Which occupied and virtual blocks of T1 and T2 matter: one C≡N bond and one lone pair of cyanic acid with its C–N bond stretched to 1.35 Å

Cyanic acid (CHNO, SMILES OC#N), with its C–N bond stretched from 1.14 to 1.35 Å. It lies in the xy plane. We keep 8 electrons in 7 localized RHF/def2-SVP orbitals, and freeze the other 14. Filled in the mean field: 1 = pz(O), 2 = σ(C–N), 3 = πz(C–N), 4 = π(C–N). Empty: 5 = π*(C–N), 6 = πz*(C–N), 7 = σ*(C–N).

H = Σ h_pq E_pq + ½ Σ (pq|rs)(E_pq E_rs − δ_qr E_ps), where E_pq = a_p†a_q + b_p†b_q, and a and b annihilate up and down electrons. Our bounds are for this finite model, defined by these rounded integrals, with h_pq = h_qp, (pq|rs) = (qp|rs) = (rs|pq) and all others zero. Repulsion integrals under 3 were replaced by their mean field. All energies are in millihartree.
h11 = −2989, h22 = −4385, h33 = −3399, h44 = −3400, h55 = −3212, h66 = −3175, h77 = −3212, h13 = −77, h16 = −153, h25 = −3, h27 = 82, h36 = −1, h45 = 14, h57 = 6
(11|11) = 733, (11|22) = 281, (11|33) = 257, (11|44) = 268, (11|55) = 315, (11|66) = 357, (11|77) = 276, (22|22) = 765, (22|33) = 551, (22|44) = 547, (22|55) = 538, (22|66) = 529, (22|77) = 711, (33|33) = 515, (33|44) = 461, (33|55) = 465, (33|66) = 481, (33|77) = 555, (44|44) = 493, (44|55) = 496, (44|66) = 450, (44|77) = 544, (55|55) = 527, (55|66) = 479, (55|77) = 556, (66|66) = 518, (66|77) = 539, (77|77) = 726
(13|13) = 9, (15|15) = 3, (16|16) = 52, (23|23) = 68, (24|24) = 69, (25|25) = 29, (26|26) = 31, (27|27) = 164, (34|34) = 20, (35|35) = 15, (36|36) = 144, (37|37) = 34, (45|45) = 157, (46|46) = 14, (47|47) = 34, (56|56) = 20, (57|57) = 45, (67|67) = 44
(11|13) = 10, (11|16) = −117, (11|27) = 43, (11|36) = 74, (11|45) = 72, (22|16) = 58, (22|27) = −21, (22|36) = −7, (22|45) = −9, (33|13) = −11, (33|16) = 53, (33|27) = −49, (33|36) = −60, (33|45) = −53, (44|13) = −3, (44|16) = 44, (44|27) = −25, (44|36) = −27, (44|45) = −31, (55|16) = 40, (55|27) = −12, (55|36) = −14, (55|45) = −13, (66|13) = 8, (66|16) = 39, (66|27) = 14, (66|36) = 16, (66|45) = 14, (77|13) = −8, (77|16) = 61, (77|24) = 3, (77|27) = −62, (77|36) = −45, (77|45) = −46
(12|26) = 5, (12|37) = 5, (13|16) = 4, (13|27) = 25, (13|36) = 32, (13|45) = 27, (14|35) = 3, (14|46) = 3, (15|34) = 4, (15|56) = 4, (16|36) = −6, (16|45) = −7, (17|23) = 8, (17|67) = 7, (23|26) = 13, (23|37) = −4, (23|67) = 49, (24|25) = 10, (24|45) = −3, (24|47) = 4, (24|57) = 51, (25|47) = 30, (25|57) = 8, (26|37) = 29, (26|67) = 15, (27|36) = 119, (27|45) = 124, (27|57) = 3, (34|35) = −5, (34|56) = 17, (35|46) = 14, (36|45) = 122, (46|56) = 3

We want the energy E of the lowest singlet to within 1.5, using only some blocks of the three-index conditions. A block takes each factor from one class of the mean field's orbitals: occupied (o), {1,2,3,4}; virtual (v), {5,6,7}. The variational 2-RDM (two-electron reduced density matrix) lower bound, or bootstrap, is a semidefinite program. Its unknowns are the one- and two-body moments (expectation values), and it minimizes ⟨H⟩ under conditions that the true state meets. The moments that it finds, the minimizer, need not be those of any state. They can be taken real, and averaged over spin rotations and the changes of orbitals' signs that leave H unchanged. We start with the sum rules ⟨N⟩ = 8, ⟨E_pq N⟩ = 8⟨E_pq⟩ and ⟨S²⟩ = 0, and with ⟨O†O⟩ ≥ 0 for every O that removes two electrons (the P condition), adds two (Q) or moves one (G). At each step we try further conditions, shortlist them, and from that list keep the cheapest that meets the target, or else the cheapest that gains at least half as much as the best. A new block can be a matrix of its own, or share one with other blocks, which adds the entries between them. If it joins the last matrix that we kept, we count only the rise in cost.

For orbital 1, say, α1 = a1†a1, β1 = b1†b1, α1′ = 1 − α1, n1 = E11, m1 = 2 − n1, S1 is its spin, and z1 projects on zero occupation. A configuration lists the number of electrons in each orbital. The upper bound comes from a truncated configuration-interaction (CI) trial state, here multireference CISD (up to two electrons moved from 2222000, 2211110 or 2220200), at −16845.77. Its main configurations, with their weights rounded down, are 2222000 90.3%, 2211110 2.5%, 2220200 2.3%, 2202020 1.9%, 2121101 0.75%, 2112011 0.72%. We build several such states with the help of full CI, which is affordable here, and pick one with a small error. Full CI also guides the search, by showing how much is left to gain. Numbers are computed in floating point unless they are called proved. Proved bounds are rounded outwards. Unproved energies and gains can be off by 1 in their last digit, as we round them so that they add up. Working uses the printed numbers, an expectation value given without working uses the unrounded moments, and a 0 may be a small number rounded.

Step 1. P, Q and G give −16854.25, which leaves a gap of 8.48. We show a few of the moments, rounded, in units of 10⁻⁴. We mostly pick ones that differ a lot from the trial state's, or that a test below depends on.
moment | meaning | trial state | minimizer
m2n7 | holes in σ(C–N) times electrons in σ*(C–N) | 304 | 395
m3n6 | holes in πz(C–N) times electrons in πz*(C–N) | 1261 | 1519
S3·S4 | spin correlation of πz(C–N) and π(C–N) | −113 | −182
S5·S6 | spin correlation of π*(C–N) and πz*(C–N) | −114 | −186
E75² | a pair from π*(C–N) to σ*(C–N) | 75 | 116
E62E73 | electrons from σ(C–N) to πz*(C–N) and from πz(C–N) to σ*(C–N) | −56 | −202
E63E54 | electrons from πz(C–N) to πz*(C–N) and from π(C–N) to π*(C–N) | −2923 | −3256
Against the trial state, the minimizer changes the terms of H that move no electrons by +14.6. Among the others, it saves most on moving two electrons from πz(C–N) and π(C–N) to π*(C–N) and πz*(C–N) (−8.5), then two electrons from σ(C–N) and πz(C–N) to πz*(C–N) and σ*(C–N) (−3.3), then a pair from σ(C–N) to σ*(C–N) (−3.1).

To find the numbered tests, we scan thousands of simple three-index inequalities at the minimizer, and pick a few that it breaks, favouring short ones with a large estimated gain.

Erdahl's T1 condition is ⟨O†O + OO†⟩ ≥ 0 for any sum O of products of three annihilators. The three-body terms cancel.
(1) This tests the amplitude for moving a pair from π*(C–N) to σ*(C–N) with the T1 operators u = a2a7b7, v = a2a5b5 and w = a2a6b6, writing (u,v) for ⟨u†v + vu†⟩.
(u,u) = ⟨α2α7β7 + α2′α7′β7′⟩ = ⟨α2′ − α2′α7 − α2′β7 + α7β7⟩ = 138 − 123 − 75 + 61 = 1
(v,v) = ⟨α2α5β5 + α2′α5′β5′⟩ = ⟨α2′ − α2′α5 − α2′β5 + α5β5⟩ = 138 − 24 − 42 + 297 = 369
(w,w) = ⟨α2α6β6 + α2′α6′β6′⟩ = ⟨α2′ − α2′α6 − α2′β6 + α6β6⟩ = 138 − 34 − 59 + 283 = 328
(u,v) = ⟨a7†b7†b5a5⟩ = 58
(u,w) = ⟨a7†b7†b6a6⟩ = 57
(v,w) = ⟨a6†b6†b5a5⟩ = 27
For O = 8u − v − w, (O,O) = 64(1) + 369 + 328 − 16(58) − 16(57) + 2(27) = −1025, which is impossible. The trial state gives 177.

T2 is like T1, but for products of a creator followed by two annihilators.
(2) This tests the amplitude for moving two electrons from πz(C–N) and πz*(C–N) to σ(C–N) and σ*(C–N) with the T2 operators u = b5†a2a7, v = b5†a3a6 and w = b5†a4a5.
(u,u) = ⟨α2β5′α7 + α2′β5α7′⟩ = ⟨α7 + α2′β5 − α2′α7 − β5α7⟩ = 143 + 42 − 123 − 60 = 2
(v,v) = ⟨α3β5′α6 + α3′β5α6′⟩ = ⟨α6 + α3′β5 − α3′α6 − β5α6⟩ = 502 + 138 − 449 − 174 = 17
(w,w) = ⟨α4α5β5′ + α4′α5′β5⟩ = ⟨α5 − α4′α5 + α4′β5 − α5β5⟩ = 512 − 467 + 338 − 297 = 86
(u,v) = ⟨a2†a7†a6a3⟩ = −17
(u,w) = ⟨a2†a7†a5a4⟩ = −17
(v,w) = ⟨a3†a6†a5a4⟩ = −4
For O = 3u + 2v + w, (O,O) = 9(2) + 4(17) + 86 + 12(−17) + 6(−17) + 4(−4) = −150, which is impossible. The trial state gives 88.

A condition's cost is its number of Lagrange multipliers: one for an equation or inequality, and r(r + 1)/2 for each spin block with r rows, which makes 3724 for P, Q and G. Its least eigenvalue is that of its matrix at the current minimizer, in the moments' units, with a row for each distinct product of operators. Its gain is the rise in the bound when we add it and solve again.
condition | cost | least eigenvalue | gain
T1 on ooo | 220 | 8940 | 0.00
T1 on oov | 1347 | −19 | 0.73
T1 on ovv | 744 | −20 | 0.40
T1 on vvv | 37 | 8941 | 0.00
T2 on o†oo | 2380 | −4.6 | 0.02
T2 on o†ov | 5832 | −32 | 1.09
T2 on o†vv | 744 | 8917 | 0.00
T2 on v†oo | 1347 | 8911 | 0.00
T2 on v†ov | 3294 | −32 | 0.84
T2 on v†vv | 423 | 17 | 0.00
We keep T1 on oov, and the gap falls to 7.75.

Step 2.
moment | meaning | trial state | minimizer
m3 | holes in πz(C–N) | 831 | 955
n6 | electrons in πz*(C–N) | 851 | 981
z2 | σ(C–N) empty | 37 | 64
m2n7 | holes in σ(C–N) times electrons in σ*(C–N) | 304 | 377
E63E54 | electrons from πz(C–N) to πz*(C–N) and from π(C–N) to π*(C–N) | −2923 | −3243

(3) This tests the amplitude for moving two electrons from π(C–N) and π*(C–N) to σ(C–N) and σ*(C–N) with the T1 operators u = a2a6a7 and v = a4a5a6.
(u,u) = ⟨α2α6α7 + α2′α6′α7′⟩ = ⟨α2′ − α2′α6 − α2′α7 + α6α7⟩ = 132 − 32 − 120 + 19 = −1, which is already impossible
(v,v) = ⟨α4α5α6 + α4′α5′α6′⟩ = ⟨α4′ − α4′α5 − α4′α6 + α5α6⟩ = 492 − 459 − 66 + 57 = 24
(u,v) = ⟨−a2†a7†a5a4⟩ = 11
For O = 2u − v, (O,O) = 4(−1) + 24 − 4(11) = −24, which is impossible. The trial state gives 16.5.

(4) This tests the amplitude for moving two electrons from σ(C–N) and π*(C–N) to π(C–N) and σ*(C–N) with the T2 operators u = b2†a2a7, v = b4†a2a5 and w = b3†a3a7.
(u,u) = ⟨α2β2′α7 + α2′β2α7′⟩ = ⟨α2′ − α2′β2′ − α2′α7 + β2′α7⟩ = 132 − 64 − 120 + 68 = 16
(v,v) = ⟨α2β4′α5 + α2′β4α5′⟩ = ⟨α2′ − α2′β4′ − α2′α5 + β4′α5⟩ = 132 − 52 − 29 + 324 = 375
(w,w) = ⟨α3β3′α7 + α3′β3α7′⟩ = ⟨α3′ − α3′β3′ − α3′α7 + β3′α7⟩ = 478 − 273 − 27 + 46 = 224
(u,v) = ⟨−a7†b4†b2a5⟩ = 86
(u,w) = ⟨−a2†b3†b2a3⟩ = −32
(v,w) = 0
For O = 13u − 3v + 2w, (O,O) = 169(16) + 9(375) + 4(224) − 78(86) + 52(−32) − 12(0) = −1397, which is impossible. The trial state gives 2242.

From here on we list a block on its own only if its least eigenvalue is negative, and among the six lowest for single blocks. We try only a few shared matrices: up to five that add a block to the last matrix that we kept and, from step 3, up to two that pair new blocks of the other type, T1 or T2. Where there are more to choose from, we compare their least eigenvalues, and favour low ones. We solve with 12 conditions, and list 7.
condition | cost | least eigenvalue | gain
T1 on ovv | 744 | −14 | 0.27
T2 on o†oo | 2380 | −9.1 | 0.07
T2 on o†ov | 5832 | −26 | 0.83
T2 on v†ov | 3294 | −18 | 0.41
T1 on oov and ooo in one matrix | 1252 | −9.2 | 0.21
T1 on oov and ovv in one matrix | 2688 | −20 | 0.59
T1 on oov and vvv in one matrix | 439 | −3.9 | 0.16
We keep T1 on oov and ovv in one matrix, and the gap falls to 7.16.

Step 3. The unit is now 10⁻⁵.
moment | meaning | trial state | minimizer
m3 | holes in πz(C–N) | 8310 | 9412
n6 | electrons in πz*(C–N) | 8513 | 9603
z1 | pz(O) empty | 78 | 173
m1n5 | holes in pz(O) times electrons in π*(C–N) | 63 | 681
E63E54 | electrons from πz(C–N) to πz*(C–N) and from π(C–N) to π*(C–N) | −29232 | −32818

(5) This tests the amplitude for moving two electrons from πz(C–N) and π(C–N) to π*(C–N) and πz*(C–N) with the T1 operators u = a1a5a6, v = a1a3a4 and w = a1a4a6.
(u,u) = ⟨α1α5α6 + α1′α5′α6′⟩ = ⟨α1′ − α1′α5 − α1′α6 + α5α6⟩ = 361
(v,v) = ⟨α1α3α4 + α1′α3′α4′⟩ = ⟨1 − α1′ − α3′ − α4′ + α1′α3′ + α1′α4′ + α3′α4′⟩ = 90739
(w,w) = ⟨α1α4α6 + α1′α4′α6′⟩ = ⟨α6 + α1′α4′ − α1′α6 − α4′α6⟩ = 3931
(u,v) = ⟨a5†a6†a4a3⟩ = 6143
(u,w) = ⟨−a5†a4α1′ + a5†a4α6⟩ = −429
(v,w) = ⟨−a6†a3 + a6†a3α1′ + a6†a3α4′⟩ = −3345
For O = 16u − v + w, (O,O) = 256(361) + 90739 + 3931 − 32(6143) + 32(−429) − 2(−3345) = −16528, which is impossible. The trial state gives 62090.

T2′ extends T2 by letting each of its two squares add its own single annihilators, on any of the same orbitals, to O.
(6) This tests the amplitude for moving an electron from pz(O) to πz(C–N) with the T2′ operators u = b1†a1b2, v = b3†a1b2 and w = β1′a2.
(u,u) = ⟨α1β1′β2 + α1′β1β2′⟩ = ⟨β1′ − α1′β1′ + α1′β2′ − β1′β2′⟩ = 239 − 173 + 65 − 121 = 10
(v,v) = ⟨α1β2β3′ + α1′β2′β3⟩ = ⟨β3′ + α1′β2′ − α1′β3′ − β2′β3′⟩ = 4706 + 65 − 65 − 92 = 4614
(w,w) = ⟨β1′α2 + β1′α2′⟩ = ⟨β1′⟩ = 239
(u,v) = ⟨−b3†b1 + b3†b1α1′ + b3†b1β2′⟩ = −587 + 66 + 45 = −476
(u,w) = ⟨a1†b2†b1a2⟩ = −56
(v,w) = 0
For O = 9u + v + w, (O,O) = 81(10) + 4614 + 239 + 18(−476) + 18(−56) + 2(0) = −3913, which is impossible. The trial state gives 613.

We solve with 12 conditions, and list 7.
condition | cost | least eigenvalue | gain
T2 on o†oo | 2380 | −100 | 0.09
T2 on o†ov | 5832 | −142 | 0.46
T2 on v†ov | 3294 | −138 | 0.25
T1 on oov, ovv and ooo in one matrix | 2020 | −114 | 0.96
T1 on oov, ovv and vvv in one matrix | 739 | −79 | 0.40
T2 on o†ov and v†ov in one matrix | 17766 | −217 | 0.93
T2 on o†ov and o†vv in one matrix | 10608 | −214 | 0.93
We keep T1 on oov, ovv and ooo in one matrix, and the gap falls to 6.20.

Step 4. The unit is now 10⁻⁴.
moment | meaning | trial state | minimizer
m3 | holes in πz(C–N) | 831 | 938
n6 | electrons in πz*(C–N) | 851 | 955
z1 | pz(O) empty | 8 | 12
S1·S7 | spin correlation of pz(O) and σ*(C–N) | 0 | 3
E63E54 | electrons from πz(C–N) to πz*(C–N) and from π(C–N) to π*(C–N) | −2923 | −3253
Against the trial state, the minimizer changes the terms of H that move no electrons by +11.5. Among the others, it saves most on moving two electrons from πz(C–N) and π(C–N) to π*(C–N) and πz*(C–N) (−7.7), then two electrons from σ(C–N) and πz(C–N) to πz*(C–N) and σ*(C–N) (−3.0), then a pair from πz(C–N) to πz*(C–N) (−2.6).

(7) This tests the amplitude for moving an electron from pz(O) to πz(C–N) with the T2 operators u = b1†a1b7 and v = b1†a3b7.
(u,u) = ⟨α1β1′β7 + α1′β1β7′⟩ = ⟨α1′ − α1′β1′ − α1′β7 + β1′β7⟩ = 18 − 12 − 5 + 3 = 4
(v,v) = ⟨β1′α3β7 + β1α3′β7′⟩ = ⟨α3′ − β1′α3′ + β1′β7 − α3′β7⟩ = 469 − 4 + 3 − 46 = 422
(u,v) = ⟨−a3†a1 + a3†a1β1′ + a3†a1β7⟩ = −57 + 6 + 1 = −50
For O = 9u + v, (O,O) = 81(4) + 422 + 18(−50) = −154, which is impossible. The trial state gives 37.

We solve with 10 conditions, and list 6.
condition | cost | least eigenvalue | gain
T2 on o†oo | 2380 | −5.2 | 0.03
T2 on o†ov | 5832 | −9.3 | 0.19
T2 on v†ov | 3294 | −10 | 0.18
T1 on oov, ovv, ooo and vvv in one matrix | 903 | −5.3 | 0.18
T2 on v†oo and v†ov in one matrix | 8745 | −18 | 0.51
T2 on o†ov and v†ov in one matrix | 17766 | −16 | 0.54
We keep T2 on v†oo and v†ov in one matrix, and the gap falls to 5.69.

Step 5.
moment | meaning | trial state | minimizer
m3 | holes in πz(C–N) | 831 | 927
n5 | electrons in π*(C–N) | 882 | 968
n6 | electrons in πz*(C–N) | 851 | 945
E63E54 | electrons from πz(C–N) to πz*(C–N) and from π(C–N) to π*(C–N) | −2923 | −3276
E72E63 | electrons from σ(C–N) to σ*(C–N) and from πz(C–N) to πz*(C–N) | −1525 | −1654

We solve with 9 conditions, and list 6.
condition | cost | least eigenvalue | gain
T2 on o†oo | 2380 | −4.0 | 0.03
T2 on o†ov | 5832 | −1.2 | 0.03
T2 on v†oo, v†ov and o†oo in one matrix | 11356 | −4.8 | 0.35
T2 on v†oo, v†ov and o†ov in one matrix | 19944 | −6.3 | 0.37
T2 on v†oo, v†ov and o†vv in one matrix | 5712 | −1.1 | 0.05
T2 on v†oo, v†ov and v†vv in one matrix | 4149 | −0.63 | 0.02
We keep T2 on v†oo, v†ov and o†oo in one matrix, and the gap falls to 5.34.

Step 6.
moment | meaning | trial state | minimizer
m3 | holes in πz(C–N) | 831 | 926
n5 | electrons in π*(C–N) | 882 | 970
n6 | electrons in πz*(C–N) | 851 | 946
E63E54 | electrons from πz(C–N) to πz*(C–N) and from π(C–N) to π*(C–N) | −2923 | −3195
E72E63 | electrons from σ(C–N) to σ*(C–N) and from πz(C–N) to πz*(C–N) | −1525 | −1671

We solve with 7 conditions, and list 4.
condition | cost | least eigenvalue | gain
T2 on o†ov | 5832 | −0.24 | 0.00
T2 on v†oo, v†ov, o†oo and o†ov in one matrix | 27240 | −11 | 0.89
T2 on v†oo, v†ov, o†oo and o†vv in one matrix | 8304 | −7.7 | 0.61
T2 on v†oo, v†ov, o†oo and v†vv in one matrix | 6093 | −0.65 | 0.04
We keep T2 on v†oo, v†ov, o†oo and o†vv in one matrix, and the gap falls to 4.73.

Step 7.
moment | meaning | trial state | minimizer
m3 | holes in πz(C–N) | 831 | 931
n6 | electrons in πz*(C–N) | 851 | 959
m3n6 | holes in πz(C–N) times electrons in πz*(C–N) | 1261 | 1427
E63² | a pair from πz(C–N) to πz*(C–N) | −2810 | −3039
E63E54 | electrons from πz(C–N) to πz*(C–N) and from π(C–N) to π*(C–N) | −2923 | −3110
Against the trial state, the minimizer changes the terms of H that move no electrons by +9.2. Among the others, it saves most on moving two electrons from πz(C–N) and π(C–N) to π*(C–N) and πz*(C–N) (−4.4), then a pair from πz(C–N) to πz*(C–N) (−3.3), then two electrons from σ(C–N) and πz(C–N) to πz*(C–N) and σ*(C–N) (−2.5).

We solve with 5 conditions, and list 3.
condition | cost | least eigenvalue | gain
T2 on o†ov | 5832 | −0.06 | 0.00
T2 on v†oo, v†ov, o†oo, o†vv and o†ov in one matrix | 31272 | −30 | 1.88
T2 on v†oo, v†ov, o†oo, o†vv and v†vv in one matrix | 7173 | −15 | 0.88
We keep T2 on v†oo, v†ov, o†oo, o†vv and o†ov in one matrix, and the gap falls to 2.85.

We stop here, at our limit of seven steps.

These seven additions cost 65732, and fall short of the target. Leaving out each matrix in turn would lose 0.03 and 3.35. For comparison, P, Q and G would leave 6.02 with all of T1 at a cost of 6958, or 2.38 with all of T2′ at a cost of 74781.

For the conditions that we kept, the Lagrange multipliers write H as a constant plus terms with nonnegative expectation values (a sum-of-squares certificate, too long to print). Rounding them and the trial state, checking in exact arithmetic and rounding the result outwards proves −16848.63 ≤ E ≤ −16845.77.
Evaluating the certificate in the trial state shows where the remaining gap is, rounded so as to add up: 0.05 in P, 0.02 in Q, 0.38 in G, 0.06 in T1 on oov, ovv and ooo in one matrix and 2.34 in T2 on v†oo, v†ov, o†oo, o†vv and o†ov in one matrix. Full CI gives −16846.90, so 1.13 of the gap is the trial state's own error.